Interstitial ordering on the triangular lattice, with a hard core, V₂ and V₃

The infinite triangular lattice consists of the integer points (x, y), with metric R² = x² + xy + y². Each site has an occupation n = 0 or 1, and H = Σ V nᵢnⱼ, counting each pair once, with couplings labelled by symmetry class. No two particles may form a pair of class 1. The particles model guest atoms in one gallery of a layered host, ignoring any lower symmetry of the host.

class | R² | example | pairs per site
1 | 1 | (0,0) to (1,0) | 3
2 | 3 | (0,0) to (1,1) | 3
3 | 4 | (0,0) to (2,0) | 3

Bound the least energy per site E₀ at each filling θ from 0 to close packing, for (V₂, V₃) = (12, 11), (1, 1) and (5, 2).

With spatial averages θ = ⟨n⟩ and P = ⟨nᵢnⱼ⟩, the energy per site is E = 3V₂P₂ + 3V₃P₃. An inequality that holds in every state of a small cluster can be averaged over all the cluster's symmetry images. That makes it a linear constraint on these moments in any configuration, periodic or not. Below, a, b, c, … are the values on a cluster's sites, in order, and brackets give the classes of their pairs. Coexisting domains of two structures attain the chord between their points (θ, E). Kanamori's method proves a chord to be E₀ by writing E minus the chord as a sum of nonnegative terms.

For (12, 11), E = 36P₂ + 33P₃. A search of periodic cells suggests these structures, with moments (θ, P₂, P₃):
I: the empty lattice; (0, 0, 0); E = 0
II: particles only where 2x − y ≡ 0 mod 7 (7-site √7×√7 cell); (1/7, 0, 0); E = 0
III: particles only where x − y ≡ 0 mod 5 (5-site cell); (1/5, 1/15, 0); E = 12/5
IV: particles only where x − y ≡ 0 mod 4 (4-site cell); (1/4, 1/12, 1/12); E = 23/4
V: particles only where x − y ≡ 0 mod 3 (3-site √3×√3 cell); (1/3, 1/3, 0); E = 12

Chord I–II is exact, as E = 36P₂ + 33P₃ ≥ 0.
On the centred hexagon a (1,0), b (2,0), c (0,1), d (1,1), e (2,1), f (0,2), g (1,2) [ab, ac, ad, bd, be, cd, cf, de, df, dg, eg, fg excluded; ae, af, bc, bg, cg, ef in class 2; ag, bf, ce in 3], the integer N = a+b+c+d+e+f+g has ⟨N⟩ = 7θ and ⟨N²⟩ = 7θ + 12P₂ + 6P₃, so (N−1)(N−2) ≥ 0 gives L₁ = 1 − 7θ + 6P₂ + 3P₃ ≥ 0.
Chord II–III is exact, as E − (42θ − 6) = 6L₁ + 15P₃ ≥ 0.
On the 6-site cluster a (0,0), b (1,0), c (2,0), d (0,1), e (1,1), f (0,2) [ab, ad, bc, bd, be, ce, de, df, ef excluded; ae, bf, cd in 2; ac, af, cf in 3], N = a+b+c+d+e+f has ⟨N⟩ = 6θ and ⟨N²⟩ = 6θ + 6P₂ + 6P₃, so (N−1)(N−2) ≥ 0 gives L₂ = 1 − 6θ + 3P₂ + 3P₃ ≥ 0.
Chord III–IV is exact, as E − (67θ − 11) = L₁ + 10L₂ ≥ 0.
On a (0,0), b (1,0), c (2,0), d (0,1), e (1,1) [ab, ad, bc, bd, be, ce, de excluded; ae, cd in 2; ac in 3], N = a+b+c+d+e has ⟨N⟩ = 5θ and ⟨N²⟩ = 5θ + 4P₂ + 2P₃, so (N−1)(N−2) ≥ 0 gives L₃ = 1 − 5θ + 2P₂ + P₃ ≥ 0.
Chord IV–V is exact, as E − (75θ − 13) = 10L₂ + 3L₃ ≥ 0.
On (0,0), (2,0), (0,1) [ac excluded; bc in 2; ab in 3], (a−b+c)(a−b+c−1) ≥ 0 gives L₄ = θ − P₂ − P₃ ≥ 0.
Also 1/3 − θ = (1/3)L₃ + (2/3)L₄ + (1/3)P₃, so V is close-packed.

So at chemical potential μ the ground state has θ = 1/7 for 0 < μ < 42, θ = 1/5 for 42 < μ < 67 and θ = 1/4 for 67 < μ < 75. A linear program at fixed θ also bounds E₀, starting from the range that the one-site moment leaves each term alone (Fréchet's inequalities). The table gives its bound at the θ of II, III, IV and V as larger clusters are admitted, and the worst gap there, relative to |E| = 12 of V.

θ | 1/7 | 1/5 | 1/4 | 1/3 | gap
each term alone (Fréchet) | 0 | 0 | 0 | 0 | 100%
plus L on ≤ 3 sites | 0 | 0 | 0 | 0 | 100%
plus L on ≤ 5 sites | 0 | 0 | 9/2 | 12 | 20%
plus L on ≤ 6 sites | 0 | 11/5 | 23/4 | 12 | 1.7%
plus L on ≤ 7 sites | 0 | 12/5 | 23/4 | 12 | 0

For (1, 1), E = 3P₂ + 3P₃. The candidates are:
I: θ = 0, E = 0
II: θ = 1/7, E = 0
III: θ = 1/5, E = 1/5
V: θ = 1/3, E = 1

Chord I–II is exact, as E = 3P₂ + 3P₃ ≥ 0.
Chord II–III is exact, as E − ((7/2)θ − 1/2) = (1/2)L₁ + (3/2)P₃ ≥ 0.
Chord III–V is exact, as E − (6θ − 1) = L₂ ≥ 0.
So θ = 1/7 for 0 < μ < 7/2 and θ = 1/5 for 7/2 < μ < 6.

For (5, 2), E = 15P₂ + 6P₃. The candidates are:
I: θ = 0, E = 0
II: θ = 1/7, E = 0
VI: particles only at (0,0), with periods (2,0), (0,2) (4-site 2×2 cell); (1/4, 0, 1/4); E = 3/2
V: θ = 1/3, E = 5

Chord I–II is exact, as E = 15P₂ + 6P₃ ≥ 0.
Chord II–VI is exact, as E − (14θ − 2) = 2L₁ + 3P₂ ≥ 0.
Chord VI–V is exact, as E − (42θ − 9) = 9L₃ + 3L₄ ≥ 0.
So θ = 1/7 for 0 < μ < 14 and θ = 1/4 for 14 < μ < 42. At θ = 1/3 the linear program's bound, with Fréchet's inequalities always kept, drops from 5 to 3 without L₃ and 9/2 without L₄. No other single L matters there.

The searches whose results were kept took 0.01 s, with candidate clusters and inequalities already listed.